A wire network of six cells at flux 3/10 per square

· · 1 ·
· 2 3 ·
2 2 2 4
5 · 6 ·

Equal digits mark the unit squares of one cell, and thin wires follow the cells' outlines. With f = 3/10 flux quanta per square, bound the lowest eigenvalue λ of (−i d/ds − a)², where a is the vector potential along a wire and junctions are Kirchhoff. In a superconductor, λ sets the Little–Parks shift of Tc.

Bounds are rounded outwards (lower ones down, upper ones up). Percentages come from the printed bounds.

From the picture's lower left corner, the junctions are at A(2, 3), B(3, 3), C(3, 2), D(0, 1), E(1, 1), F(2, 1), G(3, 1). A ring of length P whose flux is δ from an integer costs at least (2πδ/P)². Share out each wire's kinetic energy among rings:

cells enclosed | wires | P | flux | level | share | share×level ≥
1 | AB AB′ | 4 | 3/10 | 9π²/400 | 1/2 | 0.1110
3 | AB AC BC | 4 | 3/10 | 9π²/400 | 1/4 | 0.0555
4 | CG CG′ | 4 | 3/10 | 9π²/400 | 1/4 | 0.0555
5 | DE DE′ | 4 | 3/10 | 9π²/400 | 1/4 | 0.0555
6 | FG FG′ | 4 | 3/10 | 9π²/400 | 1/4 | 0.0555
2, 3 | AB AD BC CG DE EF FG | 10 | 3/2 | π²/100 | 1/4 | 0.0246
2, 4 | AC AD CG′ DE EF FG | 12 | 3/2 | π²/144 | 1/4 | 0.0171
2, 5 | AC AD CG DE′ EF FG | 12 | 3/2 | π²/144 | 1/4 | 0.0171
2, 6 | AC AD CG DE EF FG′ | 12 | 3/2 | π²/144 | 1/4 | 0.0171

No wire's shares may exceed 1 in all, and each wire collects share×level from every ring through it. The phase θ is for later.

wire | cells beside it | ℓ | θ = 2πf∫x dy | share used | cost per probability
AB | 1, 3 | 1 | 0 | 1 | 0.1110 + 0.0555 + 0.0246 = 0.1911
AB′ | 1 | 3 | −3π/5 | 1/2 | 0.1110
AC | 2, 3 | 2 | −6π/5 | 1 | 0.0555 + 0.0171 + 0.0171 + 0.0171 = 0.1068
AD | 2 | 4 | −3π/5 | 1 | 0.0246 + 0.0171 + 0.0171 + 0.0171 = 0.0759
BC | 3 | 1 | −9π/5 | 1/2 | 0.0555 + 0.0246 = 0.0801
CG | 2, 4 | 1 | −9π/5 | 1 | 0.0555 + 0.0246 + 0.0171 + 0.0171 = 0.1143
CG′ | 4 | 3 | −12π/5 | 1/2 | 0.0555 + 0.0171 = 0.0726
DE | 2, 5 | 1 | 0 | 1 | 0.0555 + 0.0246 + 0.0171 + 0.0171 = 0.1143
DE′ | 5 | 3 | 3π/5 | 1/2 | 0.0555 + 0.0171 = 0.0726
EF | 2 | 1 | 0 | 1 | 0.0246 + 0.0171 + 0.0171 + 0.0171 = 0.0759
FG | 2, 6 | 1 | 0 | 1 | 0.0555 + 0.0246 + 0.0171 + 0.0171 = 0.1143
FG′ | 6 | 3 | 3π/5 | 1/2 | 0.0555 + 0.0171 = 0.0726

The cheapest wire bounds the whole, so λ ≥ 0.0726, set by CG′, DE′ and FG′. From above, London's trial state has constant modulus. If its phase winds (0, 2, 0, 0, 0, 0) times around the cells, its loop currents 2πj obey Kirchhoff's equations, with lengths as resistances and winding − flux as the source:

4j₁ − j₃ = −3/10
10j₂ − 2j₃ − j₄ − j₅ − j₆ = 2 − 6/5
−j₁ − 2j₂ + 4j₃ = −3/10
−j₂ + 4j₄ = −3/10
−j₂ + 4j₅ = −3/10
−j₂ + 4j₆ = −3/10

Thus j ≈ (−0.09389, 0.04582, −0.07556, −0.06354, −0.06354, −0.06354), and Σj×(right side) ≈ 0.14468. Times 4π², over the total length 24, this gives λ ≤ 0.2380. The windings (0, 1, 0, 0, 0, 0) give the next-lowest value, 0.2883.

Solving on each wire gives an exact count. The levels below k² number Σ⌊kℓ/π⌋ plus the negative pivots of the Hermitian matrix with diagonal Σ cot kℓ and off-diagonals −Σexp(iθ)/sin kℓ.

Here every kℓ is below π, so only the pivots count.

k | pivots, A to G | count
0.4324 | 3.14, 2.94, 3.74, 1.71, 1.55, 0.929, 0.0035 | 0
0.4325 | 3.14, 2.94, 3.74, 1.71, 1.54, 0.921, −0.021 | 1

The count gives 0.186969 ≤ λ ≤ 0.187057. The rings reach 39% of that upper bound, and London's exceeds it by 27%.

The three methods at this and other fields:

flux f | rings' bound, best shares | λ | London's bound | windings
1/12 | 0.0316 | 0.0520 to 0.0521 | 0.0572 | (0, 0, 0, 0, 0, 0)
1/6 | 0.0386 | 0.0634 to 0.0635 | 0.0667 | (0, 1, 0, 0, 0, 0)
1/4 | 0.0649 | 0.146 to 0.147 | 0.171 | (0, 1, 0, 0, 0, 0)
3/10 | 0.0756 | 0.186969 to 0.187057 | 0.238 | (0, 2, 0, 0, 0, 0)
1/3 | 0.0401 | 0.204 to 0.205 | 0.267 | (0, 2, 0, 0, 0, 0)
5/12 | 0.0660 | 0.245 to 0.246 | 0.390 | (1, 2, 0, 0, 0, 0)
1/2 | 0.0887 | 0.259 to 0.260 | 0.475 | (0, 2, 1, 0, 0, 1)